Josephson array at offset charge 1/2 on the stacked honeycomb lattice: moment bootstrap

On the infinite stacked honeycomb lattice (honeycomb layers directly above one another), each site has a phase θ and an integer charge n = −i∂/∂θ. A site has 3 in-plane bonds and 2 interlayer bonds. With ν = n − 1/2 and θ_ij = θ_i − θ_j,
H = ½ Σ ν_i² + (1/7) Σ_⟨ij⟩ ν_i ν_j − 0.2 Σ_in-plane cos θ_ij − 0.1 Σ_interlayer cos θ_ij.
Bound the ground-state energy per site, e.

Bounds and proved ranges are rounded outwards (lower ends down, upper ends up). Gaps come from the rounded bounds.

A first lower bound is an uncertainty relation. Let C + iS = 0.2 Σ_in-plane exp i(θ − θ_j) + 0.1 Σ_interlayer exp i(θ − θ_j) around a site, so that C² + S² ≤ 0.64. For A = ν − i(4/3)S, A†A ≥ 0 reads ν² ≥ (4/3)C − (16/9)S². Using 2ν_i ν_j ≥ −ν_i² − ν_j², a site's energy is at least (1/7)ν² − ½C ≥ (16/63)C² − (13/42)C − 256/1575, so e ≥ −0.257. Using instead ν² ≥ 1/4 and C ≤ 0.8 gives −51/140.

Trial states give the upper bounds −0.018 from a mean-field product with ⟨n⟩ = 0.50 and |⟨exp iθ⟩| = 0.68; −0.029 from a product of clusters of 4 sites.

The bootstrap works with the moments of a large periodic lattice's ground state, which stays a ground state when averaged over the space group, complex conjugation, the global phase and (θ, ν) → (−θ, −ν). Let 1 be a neighbour of site 0 across an in-plane bond and 2 be a neighbour across an interlayer bond, and average over the choices. Products are Weyl-ordered. Then
e = ½⟨ν²⟩ + (3/14)⟨ν₀ν₁⟩ + (1/7)⟨ν₀ν₂⟩ − 0.3⟨cos(θ₀ − θ₁)⟩ − 0.1⟨cos(θ₀ − θ₂)⟩.
Minimizing this under constraints that the ground state obeys gives a lower bound. For any operators O, the matrix ⟨O†O′⟩ is positive (positivity), and ⟨[H, O]⟩ = 0 (stationarity). As no O can lower the energy, the matrix G(O, O′) = ½⟨O†[H, O′] + O′†[H, O]⟩ is positive too (stability). For example,
G(ν, ν) = 0.3⟨cos(θ₀ − θ₁)⟩ + 0.1⟨cos(θ₀ − θ₂)⟩
G(exp(iθ), exp(iθ)) = 1/2

The first rung is positivity for the operators 1, ν₀, and ν_j and exp ±iθ_0j for the 5 neighbours j of site 0. Later rungs add stationarity and stability, which grow with the moments in use, and these groups of operators (not counting any that the first rung has):
phases (20 operators): exp iθ within two steps
far (54 operators): ν and exp iθ_ij on bonds with an end within one step
two-step (48 operators): exp iθ_ik for two-step paths ijk that contain site 0
doubles (70 operators): exp 2iθ_ij on bonds at site 0, and exp ±i(θ_ji + θ_jk) for paths ijk that contain site 0
kicks (32 operators): exp iθ_i times 1, ν_i, ν_j or exp iθ_ij on the same bonds
currents (20 operators): ν_i exp ±iθ_ij there
integers: ⟨O†N(N − 1)O′⟩ is positive for phase factors O, as N = n₀ or n₀ + n_j is a whole number
Each dual certificate is checked in interval arithmetic. Its residual is controlled by a priori bounds from ⟨ν²⟩ ≤ 4.4, which holds because e is at most the energy of n = 0.

Each row keeps the earlier constraints. Where there was a choice, the first column shows the gap that each candidate would leave, and the best was taken. Gaps to −0.029 are relative to the best trial state's gain over the state n = 0, which is 3/14 + 0.029 ≈ 0.243.
gap if added | added | moments | largest matrix | e ≥ | gap | seconds (other candidates excluded)
– | first rung | 16 | 17 | −0.144 | 47% | 0.02
phases 47%, far 43%, two-step 38%, doubles 34%, kicks 31%, currents 32%, integers 45%, stationarity 47%, stability 47% | kicks | 51 | 32 | −0.104 | 31% | 0.03
phases 28%, far 30%, two-step 29%, doubles 31%, currents 31%, integers 30%, stationarity 31%, stability 28% | phases | 77 | 46 | −0.097 | 28% | 0.04
far 28%, two-step 28%, doubles 28%, currents 28%, integers 28%, stationarity 28%, stability 27% | stability | 560 | 46 | −0.094 | 27% | 0.5
far 27%, two-step 27%, doubles 27%, currents 27%, integers 26%, stationarity 26% | integers | 579 | 46 | −0.093 | 26% | 0.5
far 26%, two-step 26%, doubles 26%, currents 26%, stationarity 26% | far | 679 | 71 | −0.092 | 26% | 0.8
two-step 25%, doubles 26%, currents 23%, stationarity 25% | currents | 686 | 91 | −0.084 | 23% | 1
two-step 21%, doubles 21%, stationarity 21% | doubles | 1496 | 161 | −0.080 | 21% | 6
two-step 19%, stationarity 20% | two-step | 1845 | 209 | −0.075 | 19% | 14
– | stationarity | 1845 | 209 | −0.074 | 19% | 13
The last rung has 81 stationarity equations. Its gap is 21% without currents, 21% without far, 21% without integers, 20% without doubles, 20% without two-step and still 19% without any one of stationarity, stability, phases or kicks.

Some optimal moments of the first and last rungs follow. They are uncertified, and quantities at an optimum use their unrounded values. Extremizing a moment on the last rung, with the energy held below the best trial state's, proves a range for it. A dash marks a first-rung moment that isn't in e, or a range that wasn't calculated.
moment | first rung | last rung | proved range
⟨ν²⟩ | 0.18 | 0.32 | 0.25 to 0.67
⟨cos(θ₀ − θ₁)⟩ | 0.55 | 0.52 | 0.23 to 0.63
⟨cos(θ₀ − θ₂)⟩ | 0.54 | 0.49 | −0.10 to 0.62
⟨ν₀ν₁⟩ | −0.043 | −0.099 | –
⟨cos(2θ₀ − 2θ₁)⟩ | – | 0.063 | –
In all, −0.074 ≤ e ≤ −0.029. Fitted to the last rung's moments, the operator A ≈ ν₀ − 0.27i Σ_in-plane sin θ_0j − 0.19i Σ_interlayer sin θ_0j + 0.036i Σ_in-plane sin 2θ_0j + 0.021i Σ_interlayer sin 2θ_0j has ⟨A†A⟩ = 0.031 before rounding, against 0.32 for its first term alone, so its square is a nearly tight constraint.

With kicks, phases, stability, integers and far added, at other Josephson couplings:
factor | e ≥ | trial state's e | ⟨ν²⟩
1/4 | 0.0275 | 0.0345 | 0.249 to 0.299
1/2 | −0.002 | 0.031 | 0.24 to 0.50
2 | −0.321 | −0.250 | 0.26 to 1.04
4 | −0.879 | −0.795 | 0.50 to 1.43